Ground state of 23 particles with the Yukawa repulsion exp(−r)/r on an open cylinder

23 identical classical particles lie on the cylinder ρ = 1, 0 ≤ z ≤ 1 (ρ is the distance from the z axis). Each of the 253 pairs adds v = exp(−r)/r, with r the straight-line distance. Enclose the lowest energy E₀ over all configurations.

Bounds are rounded outwards (lower ones down, upper ones up). Gaps come from the printed bounds.

The tangent in r² at r = 1.62 gives v ≥ 0.28218 − 0.060978r² (rounded outwards). All points lie in a ball of squared radius 1.25, so Σ_pairs r² ≤ 661.25, and E₀ ≥ 31.0. A regular 23-gon at ρ = 1 has the distances 0.272, 0.54, 0.797, 1.039, 1.262, 1.462, 1.634, 1.776, 1.885, 1.958, 1.995. Unrounded, they give v = 2.80, 1.08, 0.566, 0.340, 0.224, 0.159, 0.119, 0.0954, 0.0806, 0.0721, 0.0681, so E₀ ≤ 128.9.

The best of 600 numerical descents (point group C1), with its particles grouped by place on the meridian, and with distances and energies from the unrounded positions:
particles | ρ | z | azimuths φ (°) | nearest r | Σv within
11 | 1 | 0 | 0 33 66 98 131 164 197 229 262 295 327 | 0.563 | 17.9161
12 | 1 | 1 | 0 30 60 90 120 150 180 210 240 270 300 330 | 0.518 | 22.8241
Pairs between rows add 19.5751. The total, verified and rounded up, gives E₀ ≤ 60.316.

Let K(x, x′) = Σ_m K_m(s, s′) cos m(φ − φ′), s being the place on the meridian. If each K_m is a positive semidefinite form in a few functions of s, then Σ_ij K, with i = j included, is a sum of squares. Subtracting it and sharing the one-body terms among the pairs gives E₀ ≥ 253 min [v − 2K(x, x′) + W(x) + W(x′)] with W = −K(x, x)/22. With functions adapted to the trial configuration above, a semidefinite program picks K at sampled positions, and the minimum is then bounded rigorously on small cells that cover all positions. Its dual, the relaxed optimum, is a pair distribution that no configuration need have. The table gives its (uncertified) particle count and mean z in zones cut midway between the rows above. Gaps are relative to 23a|v′(a)| = 40.2, with a = 0.518 the median nearest distance.
functions for m = 0, 1, … | relaxed optimum | lower bound | gap | seconds
3 2 2 1 | 11.6 at ≈0, 11.4 at 1 | 47.6 | 32% | 6.5
4 3 2 2 2 2 | 11.53 at 0.03, 11.47 at 0.97 | 56.49 | 9.5% | 6.8
5 4 4 3 3 3 3 2 2 | 11.5 at ≈0, 11.5 at 1 | 59.965 | 0.87% | 10
7 6 5 5 5 5 5 4 4 3 3 2 2 | 11.5 at ≈0, 11.5 at 1 | 60.176 | 0.35% | 7.8
8 7 7 7 7 7 7 7 6 6 6 5 5 4 4 3 2 2 | 11.5 at ≈0, 11.5 at 1 | 60.185 | 0.33% | 7.4

A harmonic costs nothing on a thin ring where its own sum vanishes. On the trial's largest row, the unrounded angles give Σ_ij cos m(φ − φ′) = 4×10⁻⁷, 0, 0, 0, 0, 0, 0, 0, 0, 0, 5×10⁻⁵, 144, 6×10⁻⁵, 0 for m = 1 to 14. Of the best kernel's gap of 0.131 (with shares from unrounded values), 77% is the trial's Σ_ij K, led by m = 0 (77%). Passing from sampled positions to whole cells loses 4%, and the rest is pairs above the minimum.

The number n of particles with z < 0.5 is 11 in the trial and 11.5 in the best kernel's relaxed optimum. Once n is fixed, pairs with two, one or no particles there can have separate minima. For n = 11 a new kernel gives 55 × 0.206495 + 132 × 0.247201 + 66 × 0.247201 ≥ 60.303. One more kernel is made for n = 0 to 10 together and one for n = 12 to 23 together (28 s in all), and each n takes the best bound from any kernel, the earlier ones included:
n | E, at least
0 to 8 | 61.900
9 | 61.348
10 | 60.792
11 | 60.303
12 | 60.268
13 | 60.677
14 to 23 | 61.046
Bounds above 60.316 rule out all but n = 11 and 12 for a ground state. In all, 60.268 ≤ E₀ ≤ 60.316, a gap of 0.12% against the tangent's 73%.